Certified bond orders and charges of a seven-site cluster with 11 bonds in the attractive Hubbard model

The seven sites have one orbital each, and the 11 bonds are 1–2–…–7, 1–4, 1–5, 2–5, 3–5 and 5–7. The Hamiltonian is H = −t Σ hᵢⱼ + U Σ nᵢ↑nᵢ↓, where hᵢⱼ = Σσ (c†ᵢσ cⱼσ + h.c.) hops along a bond. Here t = 1 and U = −2, so energies are in units of t.

Consider the lowest state of this finite lattice model with six electrons and total spin S = Sᶻ = 0, or the equal mixture if there are several. We bound its expectation values of 11 local operators X, such as h₆₇, n₁, n₅↑n₅↓ and S₆·S₇. A bond's order is ⟨hᵢⱼ⟩/2.

Bounds are rounded outwards (lower ones down, upper ones up). Ratios and percentages come from the printed numbers.

The one-electron levels are −3.489, −1.289, 0 (twice), 1, 1.778 and 2, so six free electrons leave an open shell, with two in the two orbitals at 0. A Lanczos vector of spin 0 over 1225 determinants shows that the lowest singlet has ⟨H⟩ ≤ −13.0773, against −12.7593 for the best determinant found, a correlation energy of 0.3180. So that singlet's ⟨X⟩ lies between the least and greatest values over all moments that obey its ceiling on ⟨H⟩, make ⟨A†B⟩ a positive semidefinite matrix, and have ⟨A†Z⟩ = 0 for Z = Σnᵢ − 6 and the total Sᶻ and S⁺. They are also invariant under spin rotations and the 16 permutations of the sites that preserve H. A and B run over 1, cᵢσ, nᵢ, nᵢ↑nᵢ↓, cᵢ↑cᵢ↓ and the spins Sᵢ and the families below, together with adjoints, spin-rotated images and i ↔ j.

level | added | moments | ⟨H⟩ ≥ | room under the ceiling | room/correlation energy | seconds for all X
1 | nᵢ↓cᵢ↑ on the 7 sites | 60 | −13.4646 | 0.3873 | 122% | 1.1
2 | c†ⱼ↓cᵢ↑cᵢ↓ on the 11 bonds; nᵢcⱼ↑ on the 11 bonds | 190 | −13.1622 | 0.0849 | 27% | 3.0
3 | c†ᵢσ cⱼσ′ and cᵢσ cⱼσ′ on the 11 bonds; c†ₖ↓cᵢ↑cᵢ↓ on the 10 pairs i, k two bonds apart; nᵢcₖ↑ on the 10 pairs i, k two bonds apart; Sᶻᵢcⱼ↑ + S⁻ᵢcⱼ↓ on the 11 bonds | 439 | −13.0849 | 0.0076 | 2.4% | 15
4 | stationarity conditions, ⟨[H, A†B]⟩ = 0, true of any eigenstate, for A and B of the form cᵢ↑ or nᵢ↓cᵢ↑ | 439 | −13.0844 | 0.0071 | 2.2% | 15

Each end of each interval on ⟨X⟩ has its own verified certificate.

X | level 1 | level 2 | level 3 | level 4 | symmetry-averaged trial state
h₁₂ | [0.56, 0.95] | [0.691, 0.868] | [0.7581, 0.8116] | [0.7793, 0.7924] | 0.7863
h₁₅ | [0.35, 0.91] | [0.52, 0.80] | [0.6225, 0.7041] | [0.6604, 0.6688] | 0.6640
h₅₆ | [0.36, 1.27] | [0.66, 1.10] | [0.8259, 0.9606] | [0.8861, 0.9007] | 0.8941
h₆₇ | [0.76, 1.92] | [1.30, 1.77] | [1.5007, 1.6376] | [1.5561, 1.5833] | 1.5755
h₆₇ − h₁₅ | [0.09, 1.29] | [0.64, 1.09] | [0.8403, 0.9700] | [0.8912, 0.9187] | 0.9115
n₁ | [0.68, 1.05] | [0.860, 0.949] | [0.9028, 0.9274] | [0.9110, 0.9183] | 0.9154
n₅ | [0.29, 1.15] | [0.48, 0.89] | [0.5955, 0.7136] | [0.6454, 0.6623] | 0.6518
n₁↑n₁↓ | [0.243, 0.442] | [0.298, 0.368] | [0.3200, 0.3425] | [0.3263, 0.3343] | 0.3304
n₅↑n₅↓ | [0.00, 0.43] | [0.066, 0.247] | [0.1100, 0.1617] | [0.1294, 0.1390] | 0.1331
S₁·S₅ | [−0.29, 0.11] | [−0.26, 0.09] | [−0.0440, −0.0332] | [−0.0397, −0.0382] | −0.0387
S₆·S₇ | [−0.43, 0.43] | [−0.34, 0.34] | [−0.1931, −0.1455] | [−0.1714, −0.1667] | −0.1693

Level 1 proves that ⟨h₆₇⟩ > ⟨h₁₅⟩. Subtracting level 4's intervals of h₆₇ and h₁₅ would give [0.8873, 0.9229], 1.29 times as wide as bounding the difference itself. Stationarity narrows the intervals by 64% for n₁↑n₁↓ up to 90% for S₆·S₇.

A worse trial state raises the ceiling. At level 3 the interval for h₁₅ then grows like this:

ceiling raised by | room | interval | width/√room
0 | 0.0076 | [0.6225, 0.7041] | 0.94
0.008 | 0.0156 | [0.6039, 0.7209] | 0.94
0.02 | 0.0276 | [0.5831, 0.7388] | 0.94
0.1 | 0.1076 | [0.4989, 0.8046] | 0.93

From the first row to the third, the width goes as the room to the power 0.50, near the ½ expected if the least energy at fixed ⟨X⟩ is quadratic in ⟨X⟩.